Bottom of the lowest band, from local energies, in a square lattice with plane group p4

A particle in the infinite continuum has H = −∇² + V, where

V = −C₁ − 2.5 C₂ − C₃ − 0.5 C₄
C₁ = cos x + cos y
C₂ = cos x cos y
C₃ = cos 2x + cos 2y
C₄ = cos(2x − y) + cos(x + 2y)

Lengths are in units of a/2π and energies of (2πħ/a)²/2m, for a square of side a. Reciprocal vectors G = (h, j) have integer entries, and |G|² = h² + j². Bound the least energy E₀, which is measured from V's mean.

Bounds are rounded outwards (lower ones down, upper ones up). Percentages come from the printed numbers.

Term by term, V ≥ v = −(1×2 + 2.5×1 + 1×2 + 0.5×2) = −7.5. To improve on E₀ ≥ −7.5, write H = (∇ + ∇S)†·(∇ + ∇S) + ε, with S real and periodic. Here ε = V + ∇²S − |∇S|² is the local energy of exp(−S). The first term is nonnegative and annihilates exp(−S), so min ε ≤ E₀ ≤ max ε (Barta).

Build S from C₁, C₂, C₃ and C₄. Each symmetrized wave C below has −∇²C = tC, so its coefficient in ∇Cᵢ·∇Cⱼ is that in CᵢCⱼ times (tᵢ + tⱼ − t)/2.

wave | t | size at most
C₁ | 1 | 2
C₂ | 2 | 1
C₃ | 4 | 2
C₄ | 5 | 2
C₅ = cos(2x + y) + cos(x − 2y) | 5 | 2
C₆ = cos 2x cos 2y | 8 | 1
C₇ = cos 3x + cos 3y | 9 | 2
C₈ = cos(3x + y) + cos(x − 3y) | 10 | 2
C₉ = cos(3x − y) + cos(x + 3y) | 10 | 2
C₁₀ = cos(3x + 2y) + cos(2x − 3y) | 13 | 2
C₁₁ = cos(3x − 2y) + cos(2x + 3y) | 13 | 2
C₁₂ = cos 4x + cos 4y | 16 | 2
C₁₃ = cos(4x − y) + cos(x + 4y) | 17 | 2
C₁₄ = cos(4x − 2y) + cos(2x + 4y) | 20 | 2

C₁² = 1 + 2 C₂ + (1/2) C₃, so |∇C₁|² = 1 − (1/2) C₃
C₁C₂ = (1/2) C₁ + (1/4) C₅ + (1/4) C₄, so ∇C₁·∇C₂ = (1/2) C₁ − (1/4) C₅ − (1/4) C₄
C₁C₃ = (1/2) C₁ + (1/2) C₅ + (1/2) C₄ + (1/2) C₇, so ∇C₁·∇C₃ = C₁ − C₇
C₁C₄ = C₂ + (1/2) C₃ + C₆ + (1/2) C₉, so ∇C₁·∇C₄ = 2 C₂ + (1/2) C₃ − C₆ − C₉
C₂² = 1/4 + (1/4) C₃ + (1/4) C₆, so |∇C₂|² = 1/2 − (1/2) C₆
C₂C₃ = C₂ + (1/4) C₈ + (1/4) C₉, so ∇C₂·∇C₃ = 2 C₂ − (1/2) C₈ − (1/2) C₉
C₂C₄ = (1/4) C₁ + (1/4) C₅ + (1/4) C₇ + (1/4) C₁₁, so ∇C₂·∇C₄ = (3/4) C₁ + (1/4) C₅ − (1/4) C₇ − (3/4) C₁₁
C₃² = 1 + 2 C₆ + (1/2) C₁₂, so |∇C₃|² = 4 − 2 C₁₂
C₃C₄ = (1/2) C₁ + (1/2) C₅ + (1/2) C₁₀ + (1/2) C₁₃, so ∇C₃·∇C₄ = 2 C₁ + C₅ − C₁₀ − 2 C₁₃
C₄² = 1 + C₈ + (1/2) C₁₄, so |∇C₄|² = 5 − (5/2) C₁₄

For S = s₁C₁ + s₂C₂ + s₃C₃ + s₄C₄, ε has mean −s₁² − 0.5 s₂² − 4 s₃² − 5 s₄², and its terms include C₁ times −1 − s₁ − s₁s₂ − 2 s₁s₃ − 1.5 s₂s₄ − 4 s₃s₄, C₂ times −2.5 − 2 s₂ − 4 s₁s₄ − 4 s₂s₃, C₃ times −1 − 4 s₃ + 0.5 s₁² − s₁s₄ and C₄ times −0.5 − 5 s₄ + 0.5 s₁s₂.

The coefficients −1, −1.25, −0.25 and −0.1 would make ∇²S cancel V. Tuned for a term-by-term estimate, S = −1.4 C₁ − 0.29 C₂ gives
ε = −2.00205 − 0.006 C₁ − 1.92 C₂ − 0.02 C₃ − 0.297 C₄ + 0.203 C₅ + 0.04205 C₆.
The waves add up to at most 3.015 in size, so E₀ ≥ −5.02.

Tuned for the true minimum, S = −1.5 C₁ − 0.52 C₂ + 0.01 C₃ gives
ε = −2.3856 − 0.25 C₁ − 1.4392 C₂ + 0.085 C₃ − 0.11 C₄ + 0.39 C₅ + 0.1352 C₆ − 0.03 C₇ − 0.0052 C₈ − 0.0052 C₉ + 0.0002 C₁₂.
Subdivision proves −3.591 ≤ ε ≤ −0.6 everywhere.

Since min ε is concave in S, it can be maximized numerically, and then proved by subdivision. The listed waves join S in order of their terms' sizes in the last ε above. The shortfall is measured from the upper end of −3.49810 ≤ E₀ ≤ −3.49809, which Ritz's method and a Schur complement give in 448 fully symmetric functions (the ground state is positive, so it has that symmetry).

waves in S | rounded coefficients of C₁, C₂, C₃, C₄ | E₀ ≥ | relative shortfall | time
C₁, C₂, C₃ and C₄ | −1.5, −0.52, 0.01, 0.002 | −3.5740 | 2.2% | 43 ms
+ C₅, C₆ | −1.6, −0.54, 0.01, −0.01 | −3.5141 | 0.46% | 63 ms
+ C₇, C₈, C₉ | −1.7, −0.59, 0.03, −0.01 | −3.5026 | 0.13% | 0.1 s
+ C₁₀, C₁₁, C₁₂, C₁₃, C₁₄ | −1.7, −0.65, 0.04, 0.0007 | −3.5001 | 0.057% | 0.6 s

Add one wave to C₁, C₂, C₃ and C₄ and optimize again, for six of the ten others. C₅ with a rounded coefficient of 0.025 gives E₀ ≥ −3.5142 (removing 79% of the shortfall), C₆ with 0.036 gives −3.5312 (56%), C₇ with 0.016 gives −3.5534 (27%), C₈ with 0.0071 gives −3.5327 (54%) and C₉ with −0.0063 gives −3.5609 (17%). C₁₂ removes little or nothing.

Second-order perturbation theory gives −1²×1/1 − 2.5²×(1/4)/2 − 1²×1/4 − 0.5²×1/5 ≈ −2.081, which is provably too high, by about 41% of |E₀|.